A moment bootstrap for the extended Hubbard model on the stub chain at n = 5/9

Spin-½ electrons move on an infinite one-dimensional lattice with sites A, B and C in each cell. Each cell's bonds, with the far end's cell offset in brackets, are of two types:
  α (backbone): A–B, B–A(1), with t = 1, V = −0.5
  β (stubs): A–C, with t = 0.7, V = −0.35
Coordination numbers are 3 for A, 2 for B, and 1 for C.

  H = Σ_bonds [−t T_ij + V n_i n_j] + Σ_sites U d_i,

with T_ij = Σ_σ (c†_iσ c_jσ + h.c.), n_i = n_i↑ + n_i↓ and d_i = n_i↑ n_i↓. Here U = 16. There are n = 5/9 electrons per site, or 5/3 per cell, and e is the ground-state energy per site. Which families of operators raise the lower bound on e most?

Bounds on e are rounded outwards (lower ones down, upper ones up). Gaps and percentages come from the rounded bounds.

For any operators O_a, the matrix ⟨O_a† O_b⟩ is positive semidefinite. The expectation values (moments) of a ground state averaged over the symmetries of H obey this. So the least energy of all symmetric moments that do, and that have the given density, is a lower bound, which a sum of squares certifies. Sites are named by position, so B1 is site B of cell 1. The equations of motion
  [c↑(A1), H] = −[c↑(B0) + c↑(B1)] + 16 n↓(A1) c↑(A1) − 0.7 c↑(C1) − 0.5 [n(B0) + n(B1)] c↑(A1) − 0.35 n(C1) c↑(A1),
  [c↑(B0), H] = −[c↑(A0) + c↑(A1)] + 16 n↓(B0) c↑(B0) − 0.5 [n(A0) + n(A1)] c↑(B0),
  [c↑(C0), H] = −0.7 c↑(A0) + 16 n↓(C0) c↑(C0) − 0.35 n(A0) c↑(C0)
suggest which O to try.

Positive density matrices on single bonds, kept throughout, give e ≥ −0.8980. At that optimum the amplitudes g = ⟨c†_i↑ c_j↑⟩ around site A have Σg² = 2 × 0.248² + 0.245² ≈ 0.183, within Pauli's limit ⟨n↑⟩(1 − ⟨n↑⟩) = 0.281 × 0.719 ≈ 0.202. Operators are taken from windows: those of radius 0 to 4, counted in bonds, around the site C0 hold 1, 2, 4, 6 and 10 sites. Taking as O every c_i and c†_i in the largest window gives −0.8944. That optimum has Σg² = 2 × 0.240² + 0.245² ≈ 0.175. The site is empty, spin up, spin down or doubly occupied with probabilities 0.399, 0.298, 0.298 and 0.005, for which Cauchy–Schwarz allows 0.298(√0.399 + √0.005)² ≈ 0.147, so no state has these moments. Adding b_iσ = (2n_i,−σ − 1)c_iσ gives −0.8173. With windows of radius 0, 1, 2, 3 and 4 this bound is −0.8980, −0.8980, −0.8414, −0.8230 and −0.8173.

Upper bounds come from trial states. Uncorrelated sites, filled at random so as to minimize just the on-site terms, have energy −5/36. A Hartree–Fock state (local spins up to 0.32, a net spin of 0.28 per site) gives e ≤ −0.6115. Matrix-product states of bond dimension 16, 40 and 100 give e ≤ −0.6952, −0.6971 and −0.6975. A gap is the distance from a lower bound to −0.6975, relative to the energy −5/36 + 0.6975 ≈ 0.5586 gained over the uncorrelated sites.

Each round now tries every remaining family and keeps the best. One-site operators fill the window of radius 4, and the others that of radius 3, which has 5 bonds. Here a pair i, j is a bond; a triple i, j, k is any three connected sites; l is two bonds from i; ñ_i = n_i − 1; S is the spin. Adjoints and all spin components are included. The 4-site ρ is the density matrix of the sites B0 A1 B1 C1. A ground state also has ⟨[H, O]⟩ = 0, which is tried for number-conserving O of low degree whose equation needs no new moments. Each entry is the rise of the rounded lower bound, in percent of the distance 0.1198 from −0.8173 to the upper bound, and 0 stands for anything under 0.05.
family | new moments at first | round 1 | round 2 | round 3 | round 4 | round 5 | round 6
{n_i, n_i², S_i, c†_i c_j} | 129 | 23.2 | 0.1 | 0.4 | 0.3 | 0 | 0
{c_i c_i, c_i c_j} | 41 | 4.0 | 0 | 0 | 0 | 0 | 0
ñ_i c_j | 83 | 42.4 | 3.8 | 2.9 | 1.9 | kept | kept
S_i c_j | 94 | 59.1 | 8.1 | kept | kept | kept | kept
c†_i c_j c_j | 82 | 3.7 | 1.0 | 1.3 | 1.0 | 1.2 | 1.1
ñ_i b_j | 83 | 38.2 | 2.2 | 1.0 | 1.2 | 0.7 | 0.7
c†_i c_j c_k | 330 | 15.4 | 3.9 | 4.6 | kept | kept | kept
ñ_i ñ_j c_k | 283 | 0 | 1.8 | 1.4 | 0.9 | 0.7 | 0.9
c†_i c_l | 30 | 0 | 0 | 0 | 0 | 0 | 0
c_i c_l | 18 | 0 | 0 | 0 | 0 | 0 | 0
S_i c_l | 107 | 5.5 | 3.7 | 2.5 | 1.3 | 1.0 | 1.3
4-site ρ | 491 | 61.4 | kept | kept | kept | kept | kept
⟨[H, O]⟩ = 0 | 0 | no equations | 0.1 | 0 | 0.3 | 1.4 | kept
Once 4-site ρ is in, the gain from ñ_i ñ_j c_k grows from 0% to 1.8%. Once ñ_i c_j is in, the gain from ⟨[H, O]⟩ = 0 grows from 0.3% to 1.4%. Most of what S_i c_j offered in round 1 is also supplied by 4-site ρ. Most of what ñ_i c_j offered in round 1 is also supplied by 4-site ρ.

In the ladder each row adds to those above it. The last columns are some uncertified means at one optimum. Sums and limits use their unrounded values.
added | moments | largest matrix | seconds for this solve alone | lower bound | gap | T_ij on α | n_i n_j on α | T_ij on β | S_i·S_j on α | S_i·S_j on β | Σg² | its Cauchy–Schwarz limit
bonds only | 26 | 4 | <0.1 | −0.8980 | 36% | 0.991 | 0.129 | 0.980 | −0.096 | −0.065 | 0.183 | 0.149
c_i | 40 | 10 | <0.1 | −0.8944 | 35% | 0.959 | 0.195 | 0.981 | −0.147 | −0.048 | 0.175 | 0.147
b_i | 75 | 20 | <0.1 | −0.8173 | 21% | 0.788 | 0.300 | 0.915 | −0.221 | −0.021 | 0.130 | 0.125
4-site ρ | 566 | 36 | 1 | −0.7438 | 8.3% | 0.765 | 0.298 | 0.701 | −0.146 | −0.122 | 0.104 | 0.152
S_i c_j | 640 | 36 | 1 | −0.7341 | 6.6% | 0.740 | 0.338 | 0.697 | −0.126 | −0.080 | 0.099 | 0.147
c†_i c_j c_k | 967 | 60 | 2 | −0.7286 | 5.6% | 0.722 | 0.341 | 0.715 | −0.127 | −0.072 | 0.097 | 0.147
ñ_i c_j | 1073 | 70 | 3 | −0.7263 | 5.2% | 0.718 | 0.343 | 0.720 | −0.125 | −0.074 | 0.097 | 0.147
⟨[H, O]⟩ = 0 | 1073 | 70 | 3 | −0.7246 | 4.9% | 0.714 | 0.350 | 0.733 | −0.133 | −0.073 | 0.097 | 0.148
S_i c_l | 1228 | 80 | 4 | −0.7231 | 4.6% | 0.711 | 0.350 | 0.735 | −0.132 | −0.074 | 0.097 | 0.148
all the others at once | 1995 | 115 | 9 | −0.7193 | 3.9% | 0.704 | 0.348 | 0.739 | −0.132 | −0.078 | 0.096 | 0.148

From the bound −0.7231 after round 6, leaving out c_i costs 0.0174; b_i costs 0.0167; S_i c_j costs 0.0064; 4-site ρ costs 0.0040; c†_i c_j c_k costs 0.0039; ñ_i c_j costs 0.0037; ⟨[H, O]⟩ = 0 costs 0.0020; S_i c_l costs 0.0015.

The gap 0.0218 of the best bound splits among the terms of H by the difference of their uncertified means:
term | coefficient per site | mean in the bound | in the best trial state | part of the gap
d_i on A | 16/3 | 0.00680 | 0.00664 | −0.0009
d_i on B | 16/3 | 0.00367 | 0.00355 | −0.0006
d_i on C | 16/3 | 0.00034 | 0.00044 | 0.0005
T_ij on α bonds | −2/3 | 0.70442 | 0.67859 | 0.0172
n_i n_j on α bonds | −1/3 | 0.34780 | 0.33565 | 0.0041
T_ij on β bonds | −7/30 | 0.73919 | 0.72087 | 0.0043
n_i n_j on β bonds | −7/60 | 0.16189 | 0.18677 | −0.0029
These approximate parts add up to 0.0217.

Result: −0.7193 ≤ e ≤ −0.6975, a gap of 3.9%. The best mean-field energy found, −0.6115, is too high by 0.0860 to 0.1078.